Which excitation classes a density-matrix bound needs: SiP⁻, (8e, 7o)

The bond length is set to 2.00 Å. H is the Coulomb Hamiltonian of 8 electrons in the 7 natural orbitals of a ¹A₁ CASSCF/cc-pVDZ solution, with 11 inner orbitals (7 a₁, 2 b₁, 2 b₂) kept full. This finite model is defined by its integrals in double precision, and its lower bounds say nothing about the continuum.

Orbitals (C2v labels; main atomic weights):
1 (a₁): σ; Si 3s 72%, P 3p 24%
2 (a₁): σ; Si 3p 53%, P 3p 38%
3 (b₁), 4 (b₂): π; P 3p 60%, Si 3p 39%
5 (b₁), 6 (b₂): π*; Si 3p 61%, P 3p 39%
7 (a₁): σ*; Si 3p 42%, P 3p 28%

The determinant Φ with occupations |2222000⟩ lies at −629.6542 hartree. E is H's lowest singlet eigenvalue, in millihartree (mEh) from there, and −E will be called the correlation energy. If operators are sorted by whether each index is filled or empty in Φ, which classes tighten the lower bound?

Energy bounds are rounded outwards (lower ones down, upper ones up). The gaps and percentages that follow come from the printed numbers.

⟨H⟩ is linear in the one- and two-electron density matrices (the moments), so its minimum under conditions that every state obeys is a lower bound, here certified in interval arithmetic. The minimizing moments are called the optimum. With annihilators a, occupations n = a†a and their total N, ⟨B†B⟩ ≥ 0 for any linear combination B of monomials aa (D), a†a† (Q) or a†a (G). For aaa (T1) or a†aa (T2), the three-electron terms cancel in ⟨B†B + BB†⟩ ≥ 0. The moments are spin-invariant, and obey the sum rules ⟨X(N − 8)⟩ = ⟨XS_z⟩ = 0 for X = 1 or a†a.

Full CI (142 ¹A₁ functions) gives a state Ψ with the leading weights |2222000⟩ 0.906, |2211110⟩ 0.021, |2202200⟩ 0.020, |2220020⟩ 0.020, |2112101⟩ 0.0069, |2121011⟩ 0.0069 and occupations 1.984, 1.974, 1.923, 1.923, 0.085, 0.085, 0.028. Ψ proves E ≤ −75.873 and is numerically exact, so a lower bound's gap to that is its own slack. DQG gives E ≥ −82.92 in 0.2 s, a gap of 7.047 mEh, or 9.3% of the correlation energy.

Write o for an annihilator on the filled orbitals 1, 2, 3 and 4, and v for one on the empty 5, 6 and 7. The column Φ has ⟨B†B⟩, or ⟨B†B + BB†⟩, in Φ for a monomial B on distinct spin orbitals. Moments are uncertified. Barring one class of monomials from the B of DQG gives:
class | monomials | Φ | E ≥ without it | factor on the gap
oo (D) | C(8,2) = 28 | 1 | −84.90 | ×1.28
ov (D) | 8×6 = 48 | 0 | −82.97 | ×1.01
vv (D) | C(6,2) = 15 | 0 | −84.90 | ×1.28
o†o† (Q) | C(8,2) = 28 | 0 | −96.2 | ×2.88
o†v† (Q) | 8×6 = 48 | 0 | −86.03 | ×1.44
v†v† (Q) | C(6,2) = 15 | 1 | −94.48 | ×2.64
o†o (G) | 8×8 = 64 | 0 | −107.0 | ×4.42
o†v (G) | 8×6 = 48 | 0 | −410 | ×47.4
v†o (G) | 6×8 = 48 | 1 | −403 | ×46.4
v†v (G) | 6×6 = 36 | 0 | −89.36 | ×1.91

Without oo, the optimum violates D, for example on orbitals 3 [π] and 5, 6 [π*]. Take B₁ = a₃↓a₃↑, B₂ = a₆↓a₆↑ and B₃ = a₅↓a₅↑.
rounded mean of | Ψ | optimum
B₁†B₁ = n₃↑n₃↓ | 0.946 | 0.944
B₂†B₂ = n₆↑n₆↓ | 0.027 | 0.028
B₃†B₃ = n₅↑n₅↓ | 0.027 | 0.028
B₁†B₂ = a†₃↑a†₃↓a₆↓a₆↑ | −0.016 | −0.028
B₁†B₃ = a†₃↑a†₃↓a₅↓a₅↑ | −0.143 | −0.159
B₂†B₃ = a†₆↑a†₆↓a₅↓a₅↑ | 0.008 | −0.012
For B = B₁ + 2B₂ + 5B₃, the last column gives ⟨B†B⟩ = 0.944 + 4×0.028 + 25×0.028 − 4×0.028 − 10×0.159 − 20×0.012 = −0.186, against 0.395 in Ψ.

Without o†o†, the optimum violates Q, for example on orbitals 3 [π] and 5 [π*]. Take B₁ = a†₅↑a†₅↓ and B₂ = a†₃↑a†₃↓.
rounded mean of | Ψ | optimum
B₁†B₁ = (1−n₅↑)(1−n₅↓) = 1 − n₅↑ − n₅↓ + n₅↑n₅↓ | 0.942 | 0.930
B₂†B₂ = (1−n₃↑)(1−n₃↓) = 1 − n₃↑ − n₃↓ + n₃↑n₃↓ | 0.023 | 0.020
B₁†B₂ = a₅↓a₅↑a†₃↑a†₃↓ = a†₃↑a†₃↓a₅↓a₅↑ | −0.143 | −0.171
In the last column the cross term's size exceeds the Cauchy–Schwarz limit √(0.930×0.020) = 0.136. For B = B₁ + 4B₂, ⟨B†B⟩ = 0.930 + 16×0.020 − 8×0.171 = −0.118, against 0.166 in Ψ.

Without o†v, the optimum violates G, for example on orbitals 2 [σ], 3, 4 [π], 5, 6 [π*] and 7 [σ*]. Take B₁ = a†₆↓a₄↓, B₂ = a†₃↓a₅↓ and B₃ = a†₂↑a₇↑.
rounded mean of | Ψ | optimum
B₁†B₁ = n₄↓(1−n₆↓) = n₄↓ − n₄↓n₆↓ | 0.955 | 0.825
B₂†B₂ = (1−n₃↓)n₅↓ = n₅↓ − n₃↓n₅↓ | 0.036 | 0.163
B₃†B₃ = (1−n₂↑)n₇↑ = n₇↑ − n₂↑n₇↑ | 0.011 | 0.151
B₁†B₂ = a†₄↓a₆↓a†₃↓a₅↓ = a†₃↓a†₄↓a₆↓a₅↓ | −0.047 | −0.362
B₁†B₃ = a†₄↓a₆↓a†₂↑a₇↑ = −a†₂↑a†₄↓a₇↑a₆↓ | 0.050 | 0.351
B₂†B₃ = a†₅↓a₃↓a†₂↑a₇↑ = −a†₂↑a†₅↓a₇↑a₃↓ | −0.012 | 0.005
For B = B₁ + B₂ − B₃, the last column gives ⟨B†B⟩ = 0.825 + 0.163 + 0.151 − 2×0.362 − 2×0.351 − 2×0.005 = −0.297, against 0.832 in Ψ.

Now add one three-index class to DQG. An eigenvalue is the least value of a condition's mean square over B with coefficients of norm 1, here at the DQG optimum (– if above −10⁻⁵).
class | monomials | Φ | eigenvalue | E ≥ | gap closed
ooo (T1) | C(8,3) = 56 | 1 | – | −82.92 | 0%
oov (T1) | C(8,2)×6 = 168 | 0 | −0.0064 | −81.59 | 19%
ovv (T1) | 8×C(6,2) = 120 | 0 | −0.0024 | −82.71 | 3.0%
vvv (T1) | C(6,3) = 20 | 1 | – | −82.92 | 0%
o†oo (T2) | 8×C(8,2) = 224 | 0 | −0.0060 | −82.61 | 4.4%
o†ov (T2) | 8×8×6 = 384 | 0 | −0.0088 | −81.09 | 26%
o†vv (T2) | 8×C(6,2) = 120 | 1 | – | −82.92 | 0%
v†oo (T2) | 6×C(8,2) = 168 | 1 | – | −82.92 | 0%
v†ov (T2) | 6×8×6 = 288 | 0 | −0.0049 | −82.19 | 10%
v†vv (T2) | 6×C(6,2) = 90 | 0 | – | −82.92 | 0%

Within o†ov, the DQG optimum violates T2, for example on orbitals 1 [σ], 3 [π] and 6 [π*]. Take B₁ = a†₃↑a₆↑a₁↑ and B₂ = a†₃↓a₆↓a₁↑ (braces are anticommutators).
rounded mean of | Ψ | DQG
{B₁†, B₁} = n₁↑(1−n₃↑)n₆↑ + (1−n₁↑)n₃↑(1−n₆↑) = n₃↑ − n₁↑n₃↑ + n₁↑n₆↑ − n₃↑n₆↑ | 0.0110 | 0.0041
{B₂†, B₂} = n₁↑(1−n₃↓)n₆↓ + (1−n₁↑)n₃↓(1−n₆↓) | 0.0102 | 0.0031
{B₁†, B₂} = −[n₁↑ + (1−n₁↑)]a†₃↓a†₆↑a₆↓a₃↑ = −a†₃↓a†₆↑a₆↓a₃↑ | −0.0036 | −0.0052
In the last column the cross term's size exceeds the Cauchy–Schwarz limit √(0.0041×0.0031) = 0.0036. For B = B₁ + B₂, ⟨B†B + BB†⟩ = 0.0041 + 0.0031 − 2×0.0052 = −0.0032, against 0.0140 in Ψ. Alone, this 2×2 block gives E ≥ −82.90, closing 0.3% of the gap.

Two classes in the same B also bring their cross terms. The best six of the 21 pairs within T1 or T2:
pair | their separate shares | E ≥ | gap closed
o†ov with v†oo | 26% and 0% | −80.21 | 38%
o†oo with o†ov | 4.4% and 26% | −80.33 | 37%
o†oo with v†ov | 4.4% and 10% | −80.35 | 36%
o†ov with v†ov | 26% and 10% | −80.42 | 35%
o†ov with v†vv | 26% and 0% | −80.57 | 33%
ovv with ooo | 3.0% and 0% | −80.81 | 30%

Across o†ov and v†oo, the DQG optimum violates T2, for example on orbitals 1 [σ], 3, 4 [π] and 5, 6 [π*]. Take B₁ = a†₅↓a₄↑a₁↑ and B₂ = a†₃↓a₆↑a₁↑.
rounded mean of | Ψ | DQG
{B₁†, B₁} = n₁↑n₄↑(1−n₅↓) + (1−n₁↑)(1−n₄↑)n₅↓ = n₅↓ + n₁↑n₄↑ − n₁↑n₅↓ − n₄↑n₅↓ | 0.9248 | 0.9207
{B₂†, B₂} = n₁↑(1−n₃↓)n₆↑ + (1−n₁↑)n₃↓(1−n₆↑) | 0.0139 | 0.0084
{B₁†, B₂} = −[n₁↑ + (1−n₁↑)]a†₃↓a†₄↑a₆↑a₅↓ = −a†₃↓a†₄↑a₆↑a₅↓ | 0.0864 | 0.0988
In the last column the cross term's size exceeds the Cauchy–Schwarz limit √(0.9207×0.0084) = 0.0879. For B = B₁ − 8B₂, ⟨B†B + BB†⟩ = 0.9207 + 64×0.0084 − 16×0.0988 = −0.1225, against 0.4320 in Ψ. Alone, this 2×2 block gives E ≥ −82.90, closing 0.3% of the gap.

Across o†oo and o†ov, the DQG optimum violates T2, for example on orbitals 1, 2 [σ], 3 [π], 5 [π*] and 7 [σ*]. Take B₁ = a†₁↓a₇↑a₃↑, B₂ = a†₃↓a₂↑a₁↑, B₃ = a†₁↓a₅↑a₂↑ and B₄ = a†₁↓a₃↑a₁↑, with {B₁†, B₂} = 0.
rounded mean of | Ψ | DQG
{B₁†, B₁} = (1−n₁↓)n₃↑n₇↑ + n₁↓(1−n₃↑)(1−n₇↑) = n₁↓ − n₁↓n₃↑ − n₁↓n₇↑ + n₃↑n₇↑ | 0.0364 | 0.0404
{B₂†, B₂} = n₁↑n₂↑(1−n₃↓) + (1−n₁↑)(1−n₂↑)n₃↓ | 0.0345 | 0.0371
{B₃†, B₃} = (1−n₁↓)n₂↑n₅↑ + n₁↓(1−n₂↑)(1−n₅↑) | 0.0124 | 0.0186
{B₄†, B₄} = n₁↑(1−n₁↓)n₃↑ + (1−n₁↑)n₁↓(1−n₃↑) | 0.0017 | 0.0009
{B₁†, B₃} = [(1−n₁↓) + n₁↓]a†₃↑a†₇↑a₅↑a₂↑ = a†₃↑a†₇↑a₅↑a₂↑ | 0.0157 | 0.0174
{B₁†, B₄} = −[(1−n₁↓)n₃↑ − n₁↓(1−n₃↑)]a†₇↑a₁↑ = (n₁↓ − n₃↑)a†₇↑a₁↑ | 0.0004 | −0.0036
{B₂†, B₃} = −[n₂↑ + (1−n₂↑)]a†₁↑a†₁↓a₅↑a₃↓ = −a†₁↑a†₁↓a₅↑a₃↓ | 0.0010 | 0.0023
{B₂†, B₄} = [n₁↑ + (1−n₁↑)]a†₁↓a†₂↑a₃↓a₃↑ = a†₁↓a†₂↑a₃↓a₃↑ | −0.0031 | −0.0055
{B₃†, B₄} = [(1−n₁↓) + n₁↓]a†₂↑a†₅↑a₃↑a₁↑ = a†₂↑a†₅↑a₃↑a₁↑ | 0.0003 | 0.0011
For B = B₁ + B₂ − B₃ + 4B₄, the last column gives ⟨B†B + BB†⟩ = 0.0404 + 0.0371 + 0.0186 + 16×0.0009 − 2×0.0174 − 8×0.0036 − 2×0.0023 − 8×0.0055 − 8×0.0011 = −0.0105, against 0.0531 in Ψ. Alone, this 4×4 block gives E ≥ −82.90, closing 0.3% of the gap.

From the best pair, classes are added according to the eigenvalue that they expose at the last optimum.
added | eigenvalue | spin-adapted operators | E ≥ | gap over −E | DQG gap closed | seconds
o†ov, v†oo | −0.010 | 210 | −80.21 | 5.7% | 38% | 0.4
o†oo | −0.0034 | 298 | −79.18 | 4.4% | 53% | 0.6
v†vv | −0.0026 | 334 | −77.428 | 2.0% | 78% | 0.7
v†ov | −0.0014 | 442 | −76.695 | 1.1% | 88% | 1.1
o†vv | −0.00018 | 490 | −76.505 | 0.83% | 91% | 1.2
ooo, oov, ovv, vvv | not calculated | 637 | −76.505 | 0.83% | 91% | 1.5

With 33% of the operators, o†ov and v†oo bring 42% of what all of T1 and T2 bring.